Lehmann's bounds on two ¹A₁ levels of LiH₅⁶⁺ (pentagonal pyramid, R = 1.5 bohr)

Two electrons move in the continuum around fixed nuclei: Li is the apex of a pentagonal pyramid with every edge R, and H(1), H(2), H(3), H(4) and H(5) go round its base, where R = 1.5. In atomic units Ĥ = h₁ + h₂ + 1/r₁₂, with h = −∇²/2 − 3/r_Li − 1/r_H(1) − 1/r_H(2) − 1/r_H(3) − 1/r_H(4) − 1/r_H(5). Energies omit the nuclear repulsion, 5·1/1.5 + 5·3/1.5 + 5·1/2.427 ≈ 15.393. The point group is C5v, with Li at (0, 0, 0.49) and H(1) at (1.28, 0, −0.30) and the others placed by symmetry. In the sector ¹A₁ (totally symmetric), the levels are E₀ ≤ E₁ ≤ …, with each multiplet counted once. Enclose the lowest few together.

Energy bounds are rounded outwards (lower ones and ρ down, upper ones up), and certified gaps are rounded up. The height above E₀ and its percentage come from the printed bounds.

The states of h below −1.45 are counted by the eigenvalues above 1 of its Birman–Schwinger kernel. Expanding that in 1710 Sturmians, with a bound on the rest, shows that eigenvalue number 30 is at most 0.963, so there are only 29: 9×a₁ + 6×e₁ + 4×e₂. Gaussian orbitals |i⟩ approximate those, and 2×e₂ + 3×a₁ + 2×e₁ more allow for correlation. Bounds on their residuals prove h ≥ Σ eᵢ|i⟩⟨i| − 1.45(1 − P), where P projects on all 40. These are the main ones used below, with their radius about the centre of charge, their mean inverse distance from each kind of centre (which shows where they sit) and their e:

orbital | √⟨r²⟩ | ⟨1/r_Li⟩ | ⟨1/r_H(1)⟩ | e
1a₁ | 0.727 | 2.96 | 0.68 | −7.871
2a₁ | 1.26 | 1.06 | 0.78 | −4.780
3a₁ | 1.67 | 0.93 | 0.56 | −3.591
4a₁ | 1.9 | 0.64 | 0.55 | −2.841
5a₁ | 2.3 | 0.70 | 0.50 | −2.568
6a₁ | 3.0 | 0.52 | 0.39 | −2.058
7a₁ | 2.6 | 0.47 | 0.43 | −1.890

Without repulsion a configuration has its bare energy, the sum of its e. A state with an electron outside P is only known to lie above −7.871 − 1.45 = −9.321, a ceiling on every bound from these orbitals. Bazley's projection restores part of the repulsion: by Cauchy–Schwarz, 1/r₁₂ is at least the operator that is (Q r₁₂ Q)⁻¹ on a set Q of configurations and 0 elsewhere, so that replacement lowers every level.

Alone in Q, a configuration is lifted by 1/⟨r₁₂⟩, which is less than its true ⟨1/r₁₂⟩, while the others stay at their bare energies. The lowest few are:

sector | configuration | bare | ⟨r₁₂⟩ | bare + 1/⟨r₁₂⟩ | ⟨1/r₁₂⟩
¹A₁ | (1a₁)² | −7.871 − 7.871 = −15.742 | 0.7410 | −14.39 | 1.85
¹A₁ | 1a₁ 2a₁ | −7.871 − 4.780 = −12.651 | 1.372 | −11.92 | 1.02
¹A₁ | 1a₁ 3a₁ | −7.871 − 3.591 = −11.462 | 1.491 | −10.79 | 0.914
¹A₁ | 1a₁ 4a₁ | −7.871 − 2.841 = −10.712 | 1.976 | −10.21 | 0.652
¹A₁ | 1a₁ 5a₁ | −7.871 − 2.568 = −10.439 | 2.209 | −9.99 | 0.650
¹A₁ | 1a₁ 6a₁ | −7.871 − 2.058 = −9.929 | 2.731 | −9.56 | 0.514
¹A₁ | 1a₁ 7a₁ | −7.871 − 1.890 = −9.761 | 2.623 | −9.38 | 0.464

That projection supplies a ρ ≤ Eₙ. Take the lowest n Ritz functions ψ of K correlated Gaussians, with upper bounds λ and residuals r = (Ĥ − λ)ψ. If their matrix of (Ĥ − x)(Ĥ − ρ) has k negative eigenvalues, then at least k levels lie between x and ρ, so Eₙ₋ₖ > x. That is Lehmann's bound. Even with half its kinetic energy, h is certified to stay above −14.1. So with T the electrons' kinetic energy and any s > 0, Ĥ + c ≥ (T + s)/2 for c = 28.2 + s/2. Dividing the product by Ĥ + c gives a weighted bound, in which (ρ + c)μ takes the place of ‖r‖² when x is near λ, for a certified μ ≥ 2⟨r|(T + s)⁻¹|r⟩. For comparison, "one by one" estimates the gap from applying that to single functions from the top down, each taking as its ρ the better of the result for the level above and Bazley's bound on it.

¹A₁ has 12·13/2 (a₁⊗a₁) + 8·9/2 (e₁⊗e₁) + 6·7/2 (e₂⊗e₂) = 135 configurations. With Q made from the lowest orbitals:

orbitals | size of Q | E₀ ≥ | E₁ ≥ | E₂ ≥
1 | 1 | −14.393 | −12.651 | −11.462
2 | 3 | −14.347 | −11.871 | −11.462
4 | 4 | −14.341 | −11.862 | −11.462
5 | 7 | −14.319 | −11.858 | −10.763
9 | 10 | −14.315 | −11.857 | −10.758
13 | 22 | −14.296 | −11.813 | −10.752
20 | 37 | −14.290 | −11.812 | −10.726
29 | 76 | −14.279 | −11.798 | −10.722
34 | 97 | −14.266 | −11.796 | −10.692
40 | 135 | −14.182 | −11.741 | −10.672

Take n = 2, ρ = −10.672, s = 5 and c = 30.7. In brackets is each Ritz value's gap to its weighted lower bound, with both rounded outwards:

K | λ₀ | λ₁ | seconds
4 | −13.878 (4.574) | −11.439 (4.374) | 0.7
8 | −14.004 (0.541) | −11.604 (2.273) | 1.6
16 | −14.041 (0.128) | −11.661 (0.550) | 4.3
32 | −14.049 (0.020) | −11.673 (0.109) | 13
64 | −14.0507 (0.0021) | −11.676 (0.013) | 47
128 | −14.05089 (0.00029) | −11.6763 (0.0016) | 190

At K = 128, the certified gaps compare with the estimates from the matrix's diagonal alone:

level | ‖r‖²/(ρ − λ) | unweighted gap | μ(ρ + c)/(ρ − λ) | weighted gap | one by one
E₀ | 1.09/3.37889 ≈ 0.32 | 0.34 | 4.79×10⁻⁵·20.028/3.37889 ≈ 0.00028 | 0.00029 | 0.00038
E₁ | 0.960/1.0043 ≈ 0.96 | 0.95 | 7.84×10⁻⁵·20.028/1.0043 ≈ 0.0016 | 0.0016 | 0.0016

level | leading configurations (uncertified) | best enclosure | height above E₀
E₀ | (1a₁)² 96% | [−14.05118, −14.05089] | —
E₁ | 1a₁ 2a₁ 94% | [−11.6779, −11.6763] | [2.37299, 2.37488] (±0.040%)